Ground-state bootstrap of a ring of quartic oscillators

On the whole of ℝ⁴, with ħ = 1, H = ½(p_x² + p_y² + p_z² + p_w²) + V and
  V = 0.1(x⁴ + y⁴ + z⁴ + w⁴) + [(x² − w²)² + (x² − y²)² + (y² − z²)² + (z² − w²)²] + x.
Bound the ground energy E₀ on both sides.

Bounds, including derived ones, are rounded outwards (lower ones down, upper ones up). Widths, growth factors and percentages come from the printed numbers, and keep two significant digits.

Expanded, V = 2.1x⁴ − 2x²y² − 2x²w² + 2.1y⁴ − 2y²z² + 2.1z⁴ − 2z²w² + 2.1w⁴ + x. The ground state is invariant under w → −w, z → −z, y → −y and (y, w) → (w, y). The partial derivatives of V are
  V_x = 8.4x³ − 4xy² − 4xw² + 1
  V_y = −4x²y + 8.4y³ − 4yz²
  V_z = −4y²z + 8.4z³ − 4zw²
  V_w = −4x²w − 4z²w + 8.4w³
Stationarity, ⟨[H, O]⟩ = 0, gives
  O = xp_x: ⟨p_x²⟩ = 8.4⟨x⁴⟩ − 4⟨x²y²⟩ − 4⟨x²w²⟩ + ⟨x⟩
  O = yp_y: ⟨p_y²⟩ = −4⟨x²y²⟩ + 8.4⟨y⁴⟩ − 4⟨y²z²⟩
  O = zp_z: ⟨p_z²⟩ = −4⟨y²z²⟩ + 8.4⟨z⁴⟩ − 4⟨z²w²⟩
  O = p_x: 8.4⟨x³⟩ − 4⟨xy²⟩ − 4⟨xw²⟩ + 1 = 0
So E₀ = ⟨ε⟩, with ε = 6.3x⁴ − 6x²y² − 6x²w² + 6.3y⁴ − 6y²z² + 6.3z⁴ − 6z²w² + 6.3w⁴ + 1.5x.

Every state has ⟨O†O⟩ ≥ 0, and the ground state also has ⟨O†[H, O]⟩ ≥ 0, as O cannot lower its energy. For O = ∂_x + W, with a polynomial W, these are ⟨P⟩ ≥ 0 and ⟨N⟩ ≥ 0, where
  P = xV_x + W² − W_x, N = ½V_xx − 2WV_x + 0.5|∇W|², and likewise in the other variables.

From below:
  O = ∂_x + 0.1 + 0.5x − x² + 0.5y² + 0.5w²: P₁ = 9.4x⁴ − 5x²y² − 5x²w² + 0.25y⁴ + 0.5y²w² + 0.25w⁴ − x³ + 0.5xy² + 0.5xw² + 0.05x² + 0.1y² + 0.1w² + 3.1x − 0.49
  O = ∂_y + 0.6y: P₂ = −4x²y² + 8.4y⁴ − 4y²z² + 0.36y² − 0.6
  O = ∂_z + 0.6z: P₃ = −4y²z² + 8.4z⁴ − 4z²w² + 0.36z² − 0.6
  O = ∂_w + 0.6w: P₄ = −4x²w² − 4z²w² + 8.4w⁴ + 0.36w² − 0.6
  ε − 0.5P₁ − 0.5P₂ − 0.5P₃ − 0.5P₄ = 1.6x⁴ − 1.5x²y² − 1.5x²w² + 1.975y⁴ − 2y²z² − 0.25y²w² + 2.1z⁴ − 2z²w² + 1.975w⁴ + 0.5x³ − 0.25xy² − 0.25xw² − 0.025x² − 0.23y² − 0.18z² − 0.23w² − 0.05x + 1.145
This equals 0.7 + vᵀGv, where the positive pivots of G's Gaussian elimination show that it is a sum of squares:
  v = (w², z², y², x², x, 1), G = [1.975, −1, −0.125, −0.75, −0.125, −0.115; −1, 2.1, −1, 0, 0, −0.09; −0.125, −1, 1.975, −0.75, −0.125, −0.115; −0.75, 0, −0.75, 1.6, 0.25, −0.05; −0.125, 0, −0.125, 0.25, 0.075, −0.025; −0.115, −0.09, −0.115, −0.05, −0.025, 0.445], pivots ≈ 2.0, 1.6, 1.3, 0.35, 0.035, 0.073
Hence E₀ ≥ 0.7.

From above:
  O = ∂_x + 6.7x: N₅ = −112.56x⁴ + 53.6x²y² + 53.6x²w² + 12.6x² − 2y² − 2w² − 13.4x + 22.445
  O = ∂_y + 6.9y: N₆ = 55.2x²y² − 115.92y⁴ + 55.2y²z² − 2x² + 12.6y² − 2z² + 23.805
  O = ∂_z + 6.9z: N₇ = 55.2y²z² − 115.92z⁴ + 55.2z²w² − 2y² + 12.6z² − 2w² + 23.805
  O = ∂_w + 6.9w: N₈ = 55.2x²w² + 55.2z²w² − 115.92w⁴ − 2x² − 2z² + 12.6w² + 23.805
  −ε − 0.08N₅ − 0.08N₆ − 0.08N₇ − 0.08N₈ + 0.1V_x = 2.7048x⁴ − 2.704x²y² − 2.704x²w² + 2.9736y⁴ − 2.832y²z² + 2.9736z⁴ − 2.832z²w² + 2.9736w⁴ + 0.84x³ − 0.4xy² − 0.4xw² − 0.688x² − 0.688y² − 0.688z² − 0.688w² − 0.428x − 7.4088
This equals −11.7 + vᵀGv:
  v = (w², z², y², x², x, 1), G = [2.9736, −1.416, 0, −1.352, −0.2, −0.344; −1.416, 2.9736, −1.416, 0, 0, −0.344; 0, −1.416, 2.9736, −1.352, −0.2, −0.344; −1.352, 0, −1.352, 2.7048, 0.42, −0.4; −0.2, 0, −0.2, 0.42, 0.112, −0.214; −0.344, −0.344, −0.344, −0.4, −0.214, 4.2912], pivots ≈ 3.0, 2.3, 2.1, 0.46, 0.046, 0.31
Hence E₀ ≤ 11.7.

Give weight 1 to x, y, z and w and weight 2 to each momentum. Both conditions, for all O up to a total weight, and stationarity, for products of two such O, form a semidefinite program in the moments. Its least and greatest ⟨H⟩ bound E₀, and its duals are checked exactly. The width between the bounds is relative to the zero-point energy, E₀ − min V ≈ 3.44.

constraints | free moments | lower | upper | width | seconds
⟨V⟩ with position moments only | 14 | −0.6659 | none | — | 0.04
weight 2, without ⟨O†[H, O]⟩ ≥ 0 | 13 | 0.84 | none | — | 0.08
weight 2 (19 operators) | 18 | 0.84 | 10.83 | 2.9 | 0.1
weight 3 (55 operators) | 54 | 2.729 | 3.50 | 0.22 | 0.4
weight 4 (140 operators) | 120 | 2.7727 | 2.794 | 0.0062 | 3
weight 5 (316 operators) | 262 | 2.774167 | 2.77448 | 9.1×10⁻⁵ | 31

Trial states give E₀ ≤ 2.808 (Hartree product) and E₀ ≤ 2.774210 (20 oscillator states a variable). The bootstrap's upper bound passes the first at weight 4.

With constraints left out at weight 4, each bound's distance from the opposite end of the best interval, [2.774167, 2.774210], grows by the factor in brackets:

restriction | lower | upper
momenta appear in no product | 2.705 (×46) | 10.80 (×400)
no O above weight 2 mixes variables | 2.44 (×220) | 3.75 (×49)
⟨O†O⟩ only to weight 3 | 2.742 (×21) | 3.02 (×12)
no O of weight 4 acts on x | 2.756 (×12) | 2.95 (×8.9)
no O of weight 4 acts on y or w | 2.746 (×19) | 3.19 (×21)

The same constraints bound other means. The further columns are uncertified.

mean of | certified at weight 4 | a loose optimum at weight 2, without ⟨O†[H, O]⟩ ≥ 0 | Hartree product state
x | [−0.2907, −0.2822] | −0.070 | −0.27
x² | [0.3262, 0.3321] | 0.83 | 0.32
y² | [0.2769, 0.2832] | 0.84 | 0.27
z² | [0.2715, 0.2780] | 0.84 | 0.27
x²y² | [0.1007, 0.1069] | 0.70 | 0.087
z²w² | [0.0825, 0.0887] | 0.71 | 0.073
y²w² | [0.0779, 0.0849] | 0.71 | 0.074
x⁴ | [0.2609, 0.2679] | 0.71 | 0.25
p_x² | [1.098, 1.113] | 0.30 | 1.10

The variance of z is at least 0.271, so the dipole sum rule makes its polarizability at least 4 × 0.271² ≥ 0.293. A Gaussian with variances 0.22, 0.25, 0.24 and 0.25, centred at (−0.24, 0, 0, 0), gives E₀ ≤ 2.954, above the best upper bound by 5.2% of the zero-point energy. The harmonic approximation min V + ½Σω, with min V ≈ −0.666 and ω ≈ 0.89, 3.40, 3.54, 4.86, gives 5.679, which is provably too high.